Bounds from concavity in the periodic Anderson model on the sawtooth chain at n = 2

Spin-½ electrons move on an infinite one-dimensional lattice with sites A and B in each cell. Each site i also has a second orbital, labelled i′. Each cell's bonds, with the far end's cell offset in brackets, are of two types:
  α (base): A–A(1), with t = 1
  β (teeth): A–B, B–A(1), with t = 2
Coordination numbers are 4 for A, and 2 for B.

  H = −Σ_bonds t T_ij + Σ_sites [U₂ d_i′ − v T_ii′],

with T_ij = Σ_σ (c†_iσ c_jσ + h.c.), n_i = n_i↑ + n_i↓ and d_i = n_i↑ n_i↓. Here U₂ = 6 and v = 0.75. There are n = 2 electrons per site, or 4 per cell, and e is the ground-state energy per site. What do energy bounds at other values of U₂ prove about w = ⟨∂H/∂U₂⟩ per site, in any ground state at U₂ = 6?

Bounds on e and w are rounded outwards (lower ones down, upper ones up). Gaps come from the printed numbers.

Here w = 0.5⟨d_i′ on A⟩ + 0.5⟨d_i′ on B⟩, averaged over equivalent terms. The ground state at U₂ = 6 is a trial state at any other U₂, so e(U₂) ≤ e(6) + (U₂ − 6)w. A lower bound at a larger U₂ therefore limits w from below, and one at a smaller U₂ from above.

Lower bounds come from Anderson's argument. In a symmetry-averaged state equivalent terms have equal means, so one cell of H − μ Σ (n_i + n_i′) has the same mean as any cluster operator h with the same total coefficient for each type of term. That mean is at least the lowest level of h over all particle numbers, or the sum of these if several clusters share h. The coefficients are optimized on the sites A0 B0 (I) and A0 A1 (II), and then on A0 B0 A1, in 0.3 s a point. Sites are named by position, so B1 is site B of cell 1. Upper bounds are from matrix-product states of bond dimension up to 56. The gap between the two is given relative to the energy that the upper bound gains over uncorrelated sites, filled at random so as to minimize just the on-site terms.

At U₂ = 6, with sites numbered from 1 as listed, the coefficients on two sites, at μ = 0.4, round to
  h on I = −0.46 T_11′ − 0.75 T_22′ − 4 T_12 + 3.33 d_1′ + 6 d_2′ − 0.34 n_1 − 0.05 n_1′ − 0.4 n_2 − 0.4 n_2′.
  h on II = −0.29(T_11′ + T_22′)/2 − T_12 + 2.67(d_1′ + d_2′)/2 − 0.06(n_1 + n_2)/2 − 0.35(n_1′ + n_2′)/2.
With 0, 1, 2, … electrons the lowest levels are about 0.00, −4.46, −8.93, −9.306, −9.337, −6.37, −2.82, 1.19, 6.95 on I; 0.00, −1.05, −2.11, −2.29, −2.439, −1.58, −0.58, 0.61, 1.85 on II. The proved minima give e ≥ [−9.3370 − 2.4391 + 0.4 × 4]/2 ≥ −5.089. Keeping more decimals of the minima gives −5.088.

At U₂ = 12, the coefficients on two sites, at μ = 0.64, round to
  h on I = −0.42 T_11′ − 0.75 T_22′ − 4 T_12 + 5.92 d_1′ + 12 d_2′ − 0.57 n_1 − 0.01 n_1′ − 0.64 n_2 − 0.64 n_2′.
  h on II = −0.33(T_11′ + T_22′)/2 − T_12 + 6.08(d_1′ + d_2′)/2 − 0.07(n_1 + n_2)/2 − 0.63(n_1′ + n_2′)/2.
The levels are about 0.00, −4.69, −9.39, −9.984, −9.985, −6.74, −3.17, 2.79, 14.20 on I; 0.00, −1.07, −2.14, −2.46, −2.729, −1.80, −0.79, 1.94, 4.68 on II. The proved minima give e ≥ [−9.9851 − 2.7294 + 0.64 × 4]/2 ≥ −5.078.

The table's other lower bounds, including all those on 3 sites, come from separate certificates that are not shown. Unless stated otherwise, what follows uses the better lower bound in each row.
U₂ | lower bound, 2 sites | lower bound, 3 sites | upper bound | uncorrelated sites | gap
0 | −5.221 | −3.720 | – | – | –
1.5 | −5.117 | −3.333 | – | – | –
3 | −5.102 | −3.154 | −2.882 | −1.203 | 16%
4.5 | −5.094 | −3.089 | – | – | –
6 | −5.088 | −3.061 | −2.855 | −1.142 | 12%
9 | −5.082 | −3.036 | – | – | –
12 | −5.078 | −3.025 | −2.837 | −1.104 | 11%
18 | −5.073 | −3.013 | – | – | –
24 | −5.070 | −3.008 | – | – | –

The chords from U₂ = 6 are:
  to 0: w ≤ (−2.855 + 3.720)/6 ≤ 0.145
  to 1.5: w ≤ (−2.855 + 3.333)/4.5 ≤ 0.107
  to 3: w ≤ (−2.855 + 3.154)/3 ≤ 0.100
  to 4.5: w ≤ (−2.855 + 3.089)/1.5 ≤ 0.156
  to 9: w ≥ (−3.036 + 2.855)/3 ≥ −0.061
  to 12: w ≥ (−3.025 + 2.855)/6 ≥ −0.029
  to 18: w ≥ (−3.013 + 2.855)/12 ≥ −0.014
  to 24: w ≥ (−3.008 + 2.855)/18 ≥ −0.009
So −0.009 ≤ w ≤ 0.100, from U₂ = 24 and 3. The trial state has 0.005 (uncertified). With two sites the range is −0.124 to 0.395. The short chord to 9 is not the best, and over so small a step the gap 0.206 amounts to 0.069 in w. The lower limit adds nothing to the obvious w ≥ 0.

At U₂ = 3 the best chords go to 24 and 0: w ≥ (−3.008 + 2.882)/21 ≥ −0.006 and w ≤ (−2.882 + 3.720)/3 ≤ 0.280, against 0.017 in the trial state.
At U₂ = 12 the best chords go to 24 and 4.5: w ≥ (−3.008 + 2.837)/12 ≥ −0.015 and w ≤ (−2.837 + 3.089)/7.5 ≤ 0.034, against 0.002 in the trial state.
These two ranges overlap, so they do not prove that w changes at all. Concavity also fills in the table: e(7.5) is at least the average of −3.061 and −3.036, so at least −3.049, and at most −2.855 + 1.5 × (0.100) ≤ −2.705.